Superlattice of three kinds of layer, with ε₁, ε₂, ε₃, ε₄, ε₅, ε₆ and ε₇

An infinite stack has layers of kinds A, B and C. A bracket is 1 if the layers that end at i match it, forwards or backwards, and 0 otherwise, where a dot matches any layer. The energy is the sum over i of w = ε₁[B] + ε₂[AB] + ε₃[AC] + ε₄[BC] + ε₅[ABA] + ε₆[B.B] + ε₇[BAC]. Bound the least energy per layer, E₀, over all sequences, for (ε₁, ε₂, ε₃, ε₄, ε₅, ε₆, ε₇) = (−3, −1, −2, 2, −2, 1, −1), (3, 6, 4, −3, 1, 4, 3) and (−3, −1, 1, 2, 1, 1, 2).

A sequence is a walk v → v′ on 9 states, the last two symbols, and w(x) is the cost of appending x. For any function u, u(v′) − u(v) telescopes, so E₀ ≥ min [w + u(v′) − u(v)] over all steps. Any cycle's mean cost is an upper bound, and the best u reaches the minimum mean cycle.

For (−3, −1, −2, 2, −2, 1, −1), no step is cheaper than appending B to CA, so E₀ ≥ −3 − 1 − 1 = −5. Howard's policy iteration chooses one step p from each state, at first the cheapest. It keeps the best cycle, reroutes the states that miss it, and solves u(v) = w − (cycle mean) + u(v′) along p. The next round takes the steps of least w + u(v′). The table gives each round's p, after rerouting, and its u.

v | w(A) | w(B) | w(C) | p₁ | u₁ | p₂ | u₂ | p₃ | u₃
AA | 0 | −4 | −2 | B | −1 | B | −3/4 | B | −3/4
AB | −3 | −3 | 2 | A | 0 | A | 0 | A | 0
AC | −2 | −1 | 0 | A | −1 | A | −1/2 | A | −1/2
BA | 0 | −3 | −3 | B | 0 | C | −1/4 | C | −1/4
BB | −1 | −2 | 2 | A | 2 | A | 2 | A | 2
BC | −2 | 0 | 0 | A | −1 | A | −1/2 | A | −1/2
CA | 0 | −5 | −2 | B | −2 | B | −7/4 | B | −7/4
CB | −1 | −3 | 2 | B | 2 | B | 9/4 | A | 2
CC | −2 | −1 | 0 | A | −1 | A | −1/2 | A | −1/2

Gaps are relative to the full range of the energy per layer, from the minimum to the maximum mean cycle, 17/4.
Round 1: repeating (AB) gives E₀ ≤ −3. The worst step, BA → AC, gives E₀ ≥ −3 − 1 = −4, a gap of 24%.
Round 2: repeating (ACAB) gives E₀ ≤ −13/4. The worst step, CB → BA, gives E₀ ≥ −1 − 1/4 − 9/4 = −7/2, a gap of 5.9%.
Round 3: repeating (ACAB) gives E₀ ≤ −13/4. Take u = u₃. Then no excess Δ = w + u(v′) − u(v) + 13/4 is negative:

v | u | Δ(A) | Δ(B) | Δ(C)
AA | −3/4 | 13/4 | 0 | 3/2
AB | 0 | 0 | 9/4 | 19/4
AC | −1/2 | 0 | 19/4 | 13/4
BA | −1/4 | 11/4 | 1/2 | 0
BB | 2 | 0 | 5/4 | 11/4
BC | −1/2 | 0 | 23/4 | 13/4
CA | −7/4 | 17/4 | 0 | 5/2
CB | 2 | 0 | 1/4 | 11/4
CC | −1/2 | 0 | 19/4 | 13/4

Δ vanishes along AC → CA → AB → BA → AC, which repeats (ABAC), so E₀ = (ε₁ + 2ε₂ + 2ε₃ + ε₅ + 2ε₇)/4 = −13/4. No other cycle ties. A cheapest fault, …(ABAC) ABABAC (ABAC)…, pays 1/2 on BA → AB. Now vary ε₆ alone. As E₀ is concave, certificates at the crossings and limits (not shown) prove the whole table.

a ground state | E₀ | range
(B) | ε₆ − 3 | ε₆ ≤ −1
(AB) | (ε₆ − 7)/2 | −1 ≤ ε₆ ≤ 1/2
(ABAC) | −13/4 | ε₆ ≥ 1/2

For (3, 6, 4, −3, 1, 4, 3), no step is cheaper than appending C to AB, so E₀ ≥ −3.

v | w(A) | w(B) | w(C) | p₁ | u₁ | p₂ | u₂
AA | 0 | 9 | 4 | C | 4 | C | 4
AB | 7 | 3 | −3 | C | −2 | C | −2
AC | 4 | 0 | 0 | B | −1 | B | −1
BA | 0 | 13 | 7 | A | 5 | A | 5
BB | 6 | 7 | −3 | C | −2 | C | −2
BC | 4 | 4 | 0 | C | 0 | C | 0
CA | 0 | 12 | 4 | A | 5 | C | 4
CB | 6 | 3 | −3 | C | −2 | C | −2
CC | 4 | 0 | 0 | B | −1 | B | −1

Gaps are relative to the full range, 11.
Round 1: repeating (CBC) gives E₀ ≤ −1. The worst step, CA → AC, gives E₀ ≥ 4 − 1 − 5 = −2, a gap of 9.1%.
Round 2: repeating (CBC) gives E₀ ≤ −1. Take u = u₂. Then no excess Δ = w + u(v′) − u(v) + 1 is negative:

v | u | Δ(A) | Δ(B) | Δ(C)
AA | 4 | 1 | 4 | 0
AB | −2 | 15 | 4 | 0
AC | −1 | 10 | 0 | 1
BA | 5 | 0 | 7 | 2
BB | −2 | 14 | 8 | 0
BC | 0 | 9 | 3 | 0
CA | 4 | 1 | 7 | 0
CB | −2 | 14 | 4 | 0
CC | −1 | 10 | 0 | 1

Δ vanishes along CC → CB → BC → CC, which repeats (BCC), so E₀ = (ε₁ + 2ε₄)/3 = −1. No other cycle ties. A cheapest fault, …(BCC) C (BCC)…, pays 1 on CC → CC. Now vary ε₂ alone.

a ground state | E₀ | range
(AB) | 4 + ε₂ | ε₂ ≤ −8
(AAB) | (4 + 2ε₂)/3 | −8 ≤ ε₂ ≤ −4
(AABCCB) | ε₂/3 | −4 ≤ ε₂ ≤ −3
(BCC) | −1 | ε₂ ≥ −3

For (−3, −1, 1, 2, 1, 1, 2), no step is cheaper than appending B to AA, so E₀ ≥ −3 − 1 = −4.

v | w(A) | w(B) | w(C) | p₁ | u₁ | p₂ | u₂
AA | 0 | −4 | 1 | B | −3 | B | −5/3
AB | 0 | −3 | 2 | B | −1 | B | 0
AC | 1 | −1 | 0 | B | 0 | B | 4/3
BA | 0 | −3 | 3 | B | −2 | B | −2/3
BB | −1 | −2 | 2 | B | 0 | A | 2/3
BC | 1 | 0 | 0 | B | 1 | B | 7/3
CA | 0 | −2 | 1 | B | −1 | B | 1/3
CB | −1 | −3 | 2 | B | −1 | B | 0
CC | 1 | −1 | 0 | B | 0 | B | 4/3

Gaps are relative to the full range, 10/3.
Round 1: repeating (B) gives E₀ ≤ −2. The worst step, BB → BA, gives E₀ ≥ −1 − 2 = −3, a gap of 30%.
Round 2: repeating (BAB) gives E₀ ≤ −7/3. Take u = u₂. Then no excess Δ = w + u(v′) − u(v) + 7/3 is negative:

v | u | Δ(A) | Δ(B) | Δ(C)
AA | −5/3 | 7/3 | 0 | 19/3
AB | 0 | 5/3 | 0 | 20/3
AC | 4/3 | 7/3 | 0 | 7/3
BA | −2/3 | 4/3 | 0 | 22/3
BB | 2/3 | 0 | 1/3 | 6
BC | 7/3 | 4/3 | 0 | 4/3
CA | 1/3 | 1/3 | 0 | 13/3
CB | 0 | 2/3 | 0 | 20/3
CC | 4/3 | 7/3 | 0 | 7/3

Δ vanishes along BB → BA → AB → BB, which repeats (ABB), so E₀ = (2ε₁ + 2ε₂ + ε₆)/3 = −7/3. No other cycle ties. A cheapest fault, …(ABB) B (ABB)…, pays 1/3 on BB → BB. Now vary ε₇ alone.

a ground state | E₀ | range
(ABAC) | (ε₇ − 1)/2 | ε₇ ≤ −7
(ABBAC) | (2ε₇ − 6)/5 | −7 ≤ ε₇ ≤ −17/6
(ABB) | −7/3 | ε₇ ≥ −17/6